Temple and Schur bounds for Cu₄ as a square with coupled diagonals

All 4 sites are Cu²⁺ (s = 1/2). H = Σ J Sᵢ·Sⱼ over 6 bonds (model values, cm⁻¹):
J = 10 on 1–4, 3–4
J = −10 on 1–3, 2–4
J = 9 on 1–2
J = 8 on 2–3
Bound E(S), the lowest energy of total spin S, and find the ground state's spin.

Bounds are rounded outwards (lower ones down, upper ones up), and the terms of Schur's sum are rounded up. Errors and differences come from the printed numbers.

With S(…) summing spins, H is H₀ = −10 S₁·S₃ − 10 S₂·S₄ + 9 S(1,3)·S(2,4) plus V = S₁·S₄ − S₂·S₃ + S₃·S₄. If S(1,3) and S(2,4) have spins a and b, H₀ has Kambe's levels ε = −9.5 a(a+1) − 9.5 b(b+1) + 4.5 S(S+1) + 15. Piece by piece,
  S₄·S(1,3) ≥ −(1/2)×(1 + 1) = −1
  −S₂·S₃ ≥ −(1/2)×(1/2) = −0.25
So V ≥ −1 − 0.25 = −1.25.

By Weyl, a sector's nth level is at least its nth ε − 1.25; ρ is this bound for n = 2. Its first Kambe state has ⟨H⟩ = η ≥ E, where each bond of V adds J × projection factors × the dot product of the groups it joins. V's squared elements w to other states follow from 6j symbols, and only nonzero ones are listed. Temple gives E ≥ η − Σw/(ρ − η) if η < ρ. The Schur complement gives E ≥ L if L < ρ and Σ w/(ε − 1.25 − L) ≤ η − L.

S = 1, 3 multiplets: (a, b) = (1, 1) at ε = −14, (0, 1) at 5, (1, 0) at 5.
  η = −14 + 1×(1/2)×(1/2)×(−1) − 1×(1/2)×(1/2)×(−1) + 1×(1/2)×(1/2)×(−1) = −14.25, and ρ = 3.75.
  To (0, 1) at 5: w = (1 + 1 − 1)²×1/8 = 0.125
  To (1, 0) at 5: w = (1 + 1 + 1)²×1/8 = 1.125
  Temple: E ≥ −14.25 − 1.25/18 ≥ −14.3195.
  Schur: L = −14.3192 works, as 0.125/18.0692 + 1.125/18.0692 ≤ 0.00692 + 0.06227 = 0.06919 ≤ 0.0692.

S = 0, 2 multiplets: (a, b) = (1, 1) at ε = −23, (0, 0) at 15.
  η = −23 + 1×(1/2)×(1/2)×(−2) − 1×(1/2)×(1/2)×(−2) + 1×(1/2)×(1/2)×(−2) = −23.5, and ρ = 13.75.
  To (0, 0) at 15: w = (1 − 1 − 1)²×3/16 = 0.1875
  Temple: E ≥ −23.5 − 0.1875/37.25 ≥ −23.5051.
  Schur: L = −23.5051 works, as 0.1875/37.2551 ≤ 0.00504 ≤ 0.0051.

Diagonalization certifies −14.31423 ≤ E(1) ≤ −14.31422. Errors from that upper end, relative to η − E ≈ −14.25 + 14.31422 = 0.06422, with Schur and Ritz keeping the lowest Kambe states exactly:
  Weyl: ≥ −15.25 (1457%)
  Temple: ≥ −14.3195 (8.2%)
  1 state: ≥ −14.3192 (7.8%), ≤ −14.25 (100%)
Second-order perturbation theory, −14.25 − 0.125/19 − 1.125/19 ≈ −14.3158, is too low by 2.5% of η − E.

For other spins Weyl gives E(2) ≥ 2.75 from (1, 1). So S = 0 is lowest, by between −14.31423 + 23.5 = 9.18577 and −14.31422 + 23.5051 = 9.19088 cm⁻¹.